Certifying the spin gap of an acyclic C₁₀H₁₂ anion in the Pariser–Parr–Pople model

The neutral parent is C₁₀H₁₂, with the SMILES C=CC=CC(=C)C(=C)C=C. Its 10 carbons, numbered in that order, have one π orbital each, and the nine bonds are 1–2–3–4–5–6, 7–8, 9–10, 5–7 and 7–9. The Hamiltonian is H = −Σ tᵢⱼhᵢⱼ + U Σ nᵢ↑nᵢ↓ + Σ Vᵢⱼ(nᵢ − 1)(nⱼ − 1), where hᵢⱼ = Σσ (c†ᵢσ cⱼσ + h.c.) hops along a bond. The hopping tᵢⱼ is 2.2 eV on 2–3, 4–5, 5–7 and 7–9, and 2.6 eV on the other bonds, with U = 11.13 eV. The geometry is idealized as flat, with bonds of 1.4 Å and 120° angles; 1–2–3–4, 2–3–4–5, 3–4–5–7, 4–5–7–9 and 5–7–9–10 are trans. The last sum has each pair of atoms once. At r Å apart, Vᵢⱼ is the Mataga–Nishimoto form U/(1 + Ur/14.4) rounded to 0.01 eV, which at the shortest distances gives 5.35 eV at 1.40 Å, 3.87 eV at 2.425 Å and 3.52 eV at 2.80 Å.

For 11 π electrons in this finite lattice model, E(S) is the lowest energy with total spin S. Which spin lies lowest, and by how much?

Bounds are rounded outwards (lower ones down, upper ones up). Gaps and percentages come from the rounded numbers.

The Hückel levels are ±4.992, ±3.923, ±2.900, ±1.723 and ±1.214 eV, so 11 free electrons leave an open shell, with one in the orbital at 1.214 eV. Atom by atom, the frontier orbital is (0.40, −0.19, −0.37, 0.33, 0.25, −0.54, 0.17, −0.37, 0.09, −0.19) at 1.214 eV. The table has the first four of the five possible spins.

S | multiplets | free electrons | E(S) ≤ (Lanczos vector)
1/2 | 27,720 | −28.29 | −8.322
3/2 | 19,800 | −25.35 | −6.399
5/2 | 4,950 | −20.73 | −3.560
7/2 | 440 | −13.91 | 0.701

The trial states suggest Δ = E(3/2) − E(1/2) ≈ 1.923 eV, but a positive lower bound on Δ needs a lower bound on E(3/2) above −8.322 eV. We minimize ⟨H⟩ over moments for which ⟨A†B⟩ is a positive semidefinite matrix, and verify the dual solution in interval arithmetic. The sector enters as ⟨A†Z⟩ = 0 for Z = Σnᵢ − 11 and the total Sᶻ − S and S⁺, which annihilate a multiplet's top state. Rung 0 draws A and B from 1, cᵢσ, nᵢ, nᵢ↑nᵢ↓, cᵢ↑cᵢ↓ and the spins Sᵢ, and each later rung adds a family, all together with adjoints, spin-rotated images and i ↔ j.

rung | added | moments | seconds | E(1/2) ≥ | E(3/2) ≥ | Δ ≥ | Δ ≤
0 | – | 615 and 615 | 0.8 | −18.228 | −15.377 | −7.055 | 11.829
1 | nᵢ↓cᵢ↑ on the 10 atoms | 885 and 885 | 1.6 | −11.773 | −9.989 | −1.667 | 5.374
2 | c†ᵢσ cⱼσ′ and cᵢσ cⱼσ′ on the 9 bonds | 2153 and 2153 | 14 | −9.739 | −7.892 | 0.430 | 3.340
3 | Sᶻᵢcⱼ↑ + S⁻ᵢcⱼ↓ on the 9 bonds | 2937 and 2937 | 23 | −9.330 | −7.553 | 0.769 | 2.931
4 | nᵢcⱼ↑ on the 9 bonds | 4177 and 4177 | 54 | −9.114 | −7.318 | 1.004 | 2.715

Rung 2 is the first to prove Δ > 0, and the last bracket is 89% as wide as the expected gap. For the other spins, rung 1 without the condition on S⁺ gives E(S) ≥ −6.737 eV for all S ≥ 5/2. So the ground state is a doublet, and these bounds put every other spin at least 1.004 eV higher. The differences of each rung's two lower bounds, 1.784, 1.847, 1.777 and 1.796 eV from rung 1 on, are only estimates. At rung 2, a rotation-invariant mixture with only ⟨S²⟩ ≥ 15/4 has 944 moments and gives E(3/2) ≥ −9.611 eV, a loss of 1.719 eV. Keeping Sᶻ = 3/2 but dropping the condition on S⁺ gives −7.899 eV, a loss of 0.007 eV.

Some uncertified moments at rung 4, beside the trial states', are:

moment | S = 1/2, optimum | S = 1/2, trial | S = 3/2, optimum | S = 3/2, trial
⟨Sᶻ₁⟩ | 0.079 | 0.090 | 0.214 | 0.208
⟨Sᶻ₂⟩ | 0.000 | −0.014 | 0.030 | −0.010
⟨Sᶻ₃⟩ | 0.042 | 0.066 | 0.121 | 0.154
⟨Sᶻ₄⟩ | 0.057 | 0.041 | 0.143 | 0.117
⟨Sᶻ₅⟩ | −0.009 | −0.012 | 0.035 | 0.034
⟨Sᶻ₆⟩ | 0.166 | 0.235 | 0.306 | 0.370
⟨Sᶻ₇⟩ | 0.010 | 0.00007 | 0.066 | 0.081
⟨Sᶻ₈⟩ | 0.103 | 0.084 | 0.326 | 0.369
⟨h₁₂⟩ | 1.450 | 1.534 | 1.235 | 1.339
⟨h₂₃⟩ | 0.959 | 0.860 | 1.084 | 1.028
⟨h₃₄⟩ | 1.306 | 1.366 | 1.093 | 1.079
⟨h₄₅⟩ | 0.892 | 0.913 | 0.974 | 1.045
⟨h₅₆⟩ | 1.310 | 1.259 | 1.022 | 0.894
⟨h₅₇⟩ | 0.757 | 0.745 | 0.872 | 0.950
⟨h₇₈⟩ | 1.335 | 1.454 | 0.939 | 0.838
⟨h₇₉⟩ | 0.844 | 0.656 | 1.029 | 0.955
electrons per orbital at −1.214 | 1.802 | 1.869 | 1.243 | 1.121
electrons per orbital at 1.214 | 0.927 | 1.028 | 0.971 | 0.975
electrons per orbital at 1.723 | 0.315 | 0.167 | 0.903 | 0.950
electrons per orbital at 2.900 | 0.137 | 0.121 | 0.227 | 0.188
electrons per orbital at 3.923 | 0.087 | 0.081 | 0.114 | 0.103